Two-electron density-matrix bounds for triplet CoS⁺, (12e, 9o)

The bond length is set to 2.00 Å. H is the Coulomb Hamiltonian of 12 electrons in the 9 natural orbitals of a ³B₂ CASSCF/cc-pVDZ solution, with 15 inner orbitals (9 a₁, 3 b₁, 3 b₂) kept full. This finite model is defined by its integrals in double precision, and its lower bounds say nothing about the continuum.

Orbitals (C2v labels; main atomic weights):
1 (a₂): Co 3dδ
2 (a₁): nonbonding σ; S 3p 64%, Co 3d 16%
3 (a₁): σ; Co 3d 80%, S 3p 19%
4 (b₂): π; S 3p 83%, Co 3d 15%
5 (b₁): π; Co 3d 58%, S 3p 41%
6 (b₂): π*; Co 3d 85%, S 3p 14%
7 (a₁): Co 3dδ
8 (b₁): π*; S 3p 56%, Co 3d 42%
9 (a₁): σ*; Co 4s 62%, S 3p 11%, non-valence 24%

The determinant Φ with occupations |222221100⟩ and unpaired spins up lies at −1778.4954 hartree. E is H's lowest triplet eigenvalue, in millihartree (mEh) from there, and −E will be called the correlation energy. How closely does each positivity condition bound E, and what does it forbid?

Energy bounds are rounded outwards (lower ones down, upper ones up). The gaps and percentages that follow come from the printed numbers, and are rounded down where marked ≥.

⟨H⟩ is linear in the one- and two-electron density matrices (the moments), so its minimum under conditions that every state obeys is a lower bound, here certified in interval arithmetic. The minimizing moments are called the optimum. With annihilators a, occupations n = a†a and their total N, ⟨B†B⟩ ≥ 0 for any linear combination B of monomials aa (D), a†a† (Q) or a†a (G). For aaa (T1) or a†aa (T2), the three-electron terms cancel in ⟨B†B + BB†⟩ ≥ 0. With S_z = S = 1, the sum rules are ⟨X(N↑ − 7)⟩ = ⟨X(N↓ − 5)⟩ = ⟨XS₊⟩ = 0 for X = 1 or a†a. They fix 21 ↑↑, 35 ↑↓ and 10 ↓↓ electron pairs, and 1, 8 and 6 hole pairs. The 1,279 distinct moments fill blocks of these sizes.
operators | A₁ | A₂ | B₁ | B₂
D, Q, ΔS_z = 0 | 25 | 16 | 20 | 20
D, Q, ΔS_z = ±1 | 8 | 8 | 10 | 10
G, ΔS_z = 0 | 50 | 32 | 40 | 40
G, ΔS_z = ±1 | 25 | 16 | 20 | 20
T1, ΔS_z = ±1/2 | 80 | 80 | 82 | 82
T1, ΔS_z = ±3/2 | 16 | 24 | 22 | 22
T2, ΔS_z = ±1/2 | 276 | 249 | 264 | 264
T2, ΔS_z = ±3/2 | 80 | 80 | 82 | 82

H couples Φ by V = 59 mEh to a function with occupations |222211110⟩ that lies Δ = 208 above it, so those two alone reach about Δ/2 − √(V² + Δ²/4) = −16. Full CI (858 ³B₂ functions) gives a state Ψ with the leading weights |222221100⟩ 0.654, |222211110⟩ 0.144, |222201120⟩ 0.138, |222112110⟩ 0.019, |221211111⟩ 0.0084, |221122101⟩ 0.0061 and occupations 1.995, 1.986, 1.967, 1.958, 1.525, 1.041, 1.005, 0.480, 0.042. Another triplet lies only about 5.5 mEh higher, so an optimum may resemble a mixture of states more than Ψ. Ψ proves E ≤ −194.93 and is numerically exact, so a lower bound's gap to that is its own slack. Among cheaper upper bounds, CISD (111 functions) gives −179.9, CISDT (402 functions) gives −187.7 and CISDTQ (723 functions) gives −194.48, with excitations counted by orbital occupations.

In the ladder, Pauli caps each spin orbital at one electron. An eigenvalue is the least value of a condition's mean square over B with coefficients of norm 1, and the last column has those below −10⁻⁵ of the next two conditions, at each optimum.
conditions | E ≥ | gap | gap over −E | seconds | eigenvalues
D | −11556 | 11361.07 | 5828% | 0.8 | Q −4.9, G −30
D+Pauli | −10666 | 10471.07 | 5372% | 0.7 | Q −1.0, G −8.8
DQ | −1664 | 1469.07 | 754% | 0.8 | G −1.7, T1 −0.50
DG | −296.0 | 101.07 | 52% | 1.0 | Q −0.29, T1 −0.28
DQG | −235.4 | 40.47 | 21% | 1.1 | T1 −0.078, T2 −0.17
DQG+T1 | −225.0 | 30.07 | 15% | 2.1 | T2 −0.060
DQG+T2 | −201.47 | 6.54 | 3.4% | 15 | T1 −0.0034
DQG+T1+T2 | −201.45 | 6.52 | 3.3% | 17 | –

D alone lets orbital 3 [σ] hold 4.45 electrons, and Pauli closes 7.8% of the D gap.

The D+Pauli optimum violates Q, for example on orbital 3 [σ]. For B = a†₃↑a†₃↓, B†B = (1−n₃↑)(1−n₃↓) = 1 − n₃↑ − n₃↓ + n₃↑n₃↓ has the mean 0.002 in Ψ, but −0.898 in that optimum. In all, Q closes 86% of the D+Pauli gap. Imposing this inequality alone gives E ≥ −10627, or 0.4% of the gain from Q.

The DQ optimum violates G, for example on orbitals 3 [σ], 7 [Co 3dδ] and 9 [σ*]. Take B₁ = a†₃↑a₇↓ and B₂ = a†₉↑a₇↓.
rounded mean of | Ψ | DQ
B₁†B₁ = (1−n₃↑)n₇↓ = n₇↓ − n₃↑n₇↓ | 0.001 | 0.235
B₂†B₂ = n₇↓(1−n₉↑) = n₇↓ − n₇↓n₉↑ | 0.050 | −0.064
B₁†B₂ = −n₇↓a†₉↑a₃↑ | 0.000 | −0.297
The last column's −0.064 for B₂ is already impossible, and the cross term makes it worse. For B = B₁ + B₂, ⟨B†B⟩ = 0.235 − 0.064 − 2×0.297 = −0.423, against 0.051 in Ψ. In all, G closes 97% of the DQ gap. Imposing this 2×2 block alone gains next to nothing. All of G on these 3 orbitals gives E ≥ −1657, or 0.5% of the gain from G.

The DG optimum violates Q, for example on orbital 1 [Co 3dδ]. For B = a†₁↑a†₁↓, B†B = (1−n₁↑)(1−n₁↓) = 1 − n₁↑ − n₁↓ + n₁↑n₁↓ has the mean 0.001 in Ψ, but −0.071 in that optimum. In all, Q closes 60% of the DG gap. Imposing this inequality alone gives E ≥ −295.1, or 1.5% of the gain from Q.

The DQG optimum violates T1, for example on orbitals 1 [Co 3dδ], 5 [π], 6 [π*], 7 [Co 3dδ] and 8 [π*]. Take B₁ = a₈↓a₆↓a₅↓ and B₂ = a₇↓a₅↓a₁↓ (braces are anticommutators).
rounded mean of | Ψ | DQG
{B₁†, B₁} = n₅↓n₆↓n₈↓ + (1−n₅↓)(1−n₆↓)(1−n₈↓) = 1 − n₅↓ − n₆↓ − n₈↓ + n₅↓n₆↓ + n₅↓n₈↓ + n₆↓n₈↓ | 0.046 | 0.070
{B₂†, B₂} = n₁↓n₅↓n₇↓ + (1−n₁↓)(1−n₅↓)(1−n₇↓) | 0.003 | 0.030
{B₁†, B₂} = −[n₅↓ + (1−n₅↓)]a†₆↓a†₈↓a₇↓a₁↓ = −a†₆↓a†₈↓a₇↓a₁↓ | 0.001 | −0.079
In the last column the cross term's size exceeds the Cauchy–Schwarz limit √(0.070×0.030) = 0.046. For B = B₁ + B₂, ⟨B†B + BB†⟩ = 0.070 + 0.030 − 2×0.079 = −0.058, against 0.051 in Ψ. In all, T1 closes 26% of the DQG gap. Imposing this 2×2 block alone gives E ≥ −235.1, or 2.9% of the gain from T1. All of T1 on these 5 orbitals gives E ≥ −234.5, or 8.7% of that gain.

The DQG optimum violates T2, for example on orbitals 5 [π], 7 [Co 3dδ] and 8 [π*]. For B = a†₇↑a₈↓a₅↓, {B†, B} = n₅↓(1−n₇↑)n₈↓ + (1−n₅↓)n₇↑(1−n₈↓) = n₇↑ − n₅↓n₇↑ + n₅↓n₈↓ − n₇↑n₈↓ has the mean 0.032 in Ψ, but −0.014 in that optimum. In all, T2 closes 84% of the DQG gap. Imposing this inequality alone gains next to nothing. All of T2 on these 3 orbitals gains next to nothing.

The DQG+T1 optimum violates T2, for example on orbitals 4, 5 [π] and 6 [π*]. For B = a†₅↑a₆↓a₄↓, {B†, B} = n₄↓(1−n₅↑)n₆↓ + (1−n₄↓)n₅↑(1−n₆↓) = n₅↑ − n₄↓n₅↑ + n₄↓n₆↓ − n₅↑n₆↓ has the mean 0.002 in Ψ, but −0.008 in that optimum. In all, T2 closes 78% of the DQG+T1 gap. Imposing this inequality alone gains next to nothing. All of T2 on these 3 orbitals gains next to nothing.

The optima's moments, here and above, are uncertified. In this selection, n with no arrow counts both spins, and S is an orbital's spin.
rounded mean of | Ψ | DQG+T1+T2 | DQG+T1 | DQG | DQ
n₁ | 1.995 | 1.886 | 1.704 | 1.572 | 1.634
n₂ | 1.986 | 1.955 | 1.889 | 1.866 | 1.339
n₃ | 1.967 | 1.929 | 1.868 | 1.813 | 1.214
n₄ | 1.958 | 1.752 | 1.677 | 1.682 | 1.362
n₅ | 1.525 | 1.589 | 1.664 | 1.663 | 1.377
n₆ | 1.041 | 1.031 | 1.074 | 1.119 | 1.669
n₇ | 1.005 | 1.125 | 1.248 | 1.364 | 1.135
n₈ | 0.480 | 0.685 | 0.809 | 0.852 | 1.283
n₉ | 0.042 | 0.049 | 0.066 | 0.068 | 0.987
a†₈↑a†₈↓a₅↓a₅↑ | −0.307 | −0.226 | −0.189 | −0.181 | −0.247
a†₉↑a†₉↓a₂↓a₂↑ | −0.068 | −0.068 | −0.100 | −0.110 | −0.048
a†₉↑a†₉↓a₃↓a₃↑ | −0.042 | −0.050 | −0.076 | −0.080 | −0.210
S₆·S₇ | 0.238 | 0.171 | 0.129 | 0.094 | −0.024
S₅·S₇ | −0.049 | −0.020 | −0.015 | −0.023 | −0.064

So −201.45 ≤ E ≤ −194.93. CISD provably holds at least 179.9/235.4 ≥ 76.4% of the correlation energy by DQG, and 179.9/201.45 ≥ 89.3% by DQG+T1+T2.